Diffusion coefficient of a generalized exclusion process with up to 2 particles a site

Each site of an infinite chain holds 0 to 2 particles. Strings of adjacent sites change at these rates:
10 ⇌ 01: 1 both ways
11 ⇌ 02: 3 both ways
20 ⇌ 11: 3 both ways
21 ⇌ 12: 1 both ways
In equilibrium the sites are independent, and 0, 1, 2 have probabilities 1/3, 1/3, 1/3. Particles are conserved, so there is no gap: if nothing else is conserved, hydrodynamics predicts that a wave of small wave number k relaxes at the rate Dk². Bound the Green–Kubo coefficient D.

Bounds are rounded outwards (lower ones down, upper ones up). Percentages come from the printed bounds, and the one after “at least” is rounded down.

The density is 1, and the particle number's variance per site is χ = 2/3. By the Varadhan–Spohn formula, Dχ is the infimum of ΣPc(d + δG)². The sum is over the forward moves, of probability P, rate c and particle displacement d, and δG is the change in any weighted count G of local patterns. G = 0 gives Dχ ≤ (1/9) + (1/9)(3) + (1/9)(3) + (1/9) = 8/9, so D ≤ 4/3.

Upper bounds. Let N count a pattern, with * for any site. Scaling one count optimally removes b²/A, where b = ΣPc·d·δG and A = ΣPc·δG². For G = N(12) − N(21), the flux Pc splits by (d, δG) as (1, −1): 8/27, (1, 0): 32/81, (1, 1): 14/81, (1, 2): 2/81. The distinct gains from a pattern of up to 3 sites that contains no 0, alone or less its mirror image:
G | b | A | D ≤
N(12) | −1/27 | 29/81 | 1.328
N(112) | −1/81 | 251/729 | 1.333
N(122) | −1/81 | 107/729 | 1.332
N(12) − N(21) | −2/27 | 46/81 | 1.319
N(112) − N(211) | −2/81 | 286/729 | 1.332
N(122) − N(221) | −2/81 | 178/729 | 1.330
Together, N(12) − N(21), N(112) − N(211) and N(1*2) − N(2*1) have A = [[414,210,36], [210,286,252], [36,252,576]]/729 and b = (−2/27, −2/81, 0). The weights −A⁻¹b = (9/52, −0.0889, 27/962) remove b·A⁻¹b, and give D ≤ 1.318.

Lower bounds. Take other reversible rates a, of either sign, on the same moves, such that forward minus backward rates in a window equal h(window less its last site) − h(window less its first). Then ΣPa·δG = 0 for every G, and Cauchy–Schwarz gives Dχ ≥ (ΣPad)²/Σ(Pa²/c).
With each rule padded to 2 sites, take a = 1 for 10→01, 2 for 11→02, 2 for 20→11, 1 for 21→12. Then h = [1] + 2[2], where brackets test a pattern. So Dχ ≥ (2/3)²/(14/27), and D ≥ 9/7.
With each rule padded to 4 sites, take a = 8 for 0100→0010, 7 for 0101→0011, 9 for 0102→0012, 7 for 1100→1010, 6 for 1101→1011, 8 for 1102→1012, 9 for 2100→2010, 8 for 2101→2011, 10 for 2102→2012, 20 for 0110→0020, 19 for 0111→0021, 18 for 0112→0022, 21 for 1110→1020, 20 for 1111→1021, 19 for 1112→1022, 22 for 2110→2020, 21 for 2111→2021, 20 for 2112→2022, 20 for 0200→0110, 21 for 0201→0111, 22 for 0202→0112, 19 for 1200→1110, 20 for 1201→1111, 21 for 1202→1112, 18 for 2200→2110, 19 for 2201→2111, 20 for 2202→2112, 10 for 0210→0120, 8 for 0211→0121, 9 for 0212→0122, 8 for 1210→1120, 6 for 1211→1121, 7 for 1212→1122, 9 for 2210→2120, 7 for 2211→2121, 8 for 2212→2122. Then h = 8[*1*] − [*11] + [*12] + 20[*2*] − [*21] − 2[*22] + [1*1] − [1*2] − [11*] + 2[111] + 4[112] − [12*] − 2[121] + 2[122] − [2*1] − 2[2*2] + [21*] + 4[211] + 2[212] − 2[22*] + 2[221] + 4[222]. So Dχ ≥ (56/9)²/(3584/81), and D ≥ 21/16.

Optimizing over all patterns, or all such rates, within a window:
sites | independent choices of a | D ≥ | D ≤ | seconds
2 | 2 | 1.285 | 1.3189 | <0.01
3 | 2 | 1.285 | 1.3174 | 0.08
4 | 8 | 1.3125 | 1.31707 | 0.08
5 | 16 | 1.3133 | 1.31701 | 0.8
6 | 54 | 1.31632 | – | 0.6

So 1.31632 ≤ D ≤ 1.31701, a width of 0.052% of the upper bound. The uncorrelated estimate G = 0 is too high by at least 1.2%. With the same rates at other densities (a on 5 sites, G on 4):
density | bound from G = 0 | D ≥ | D ≤
11/91 | 1.153 | 1.150 | 1.151
5/13 | 1.273 | 1.262 | 1.264
21/13 | 1.273 | 1.262 | 1.264
171/91 | 1.153 | 1.150 | 1.151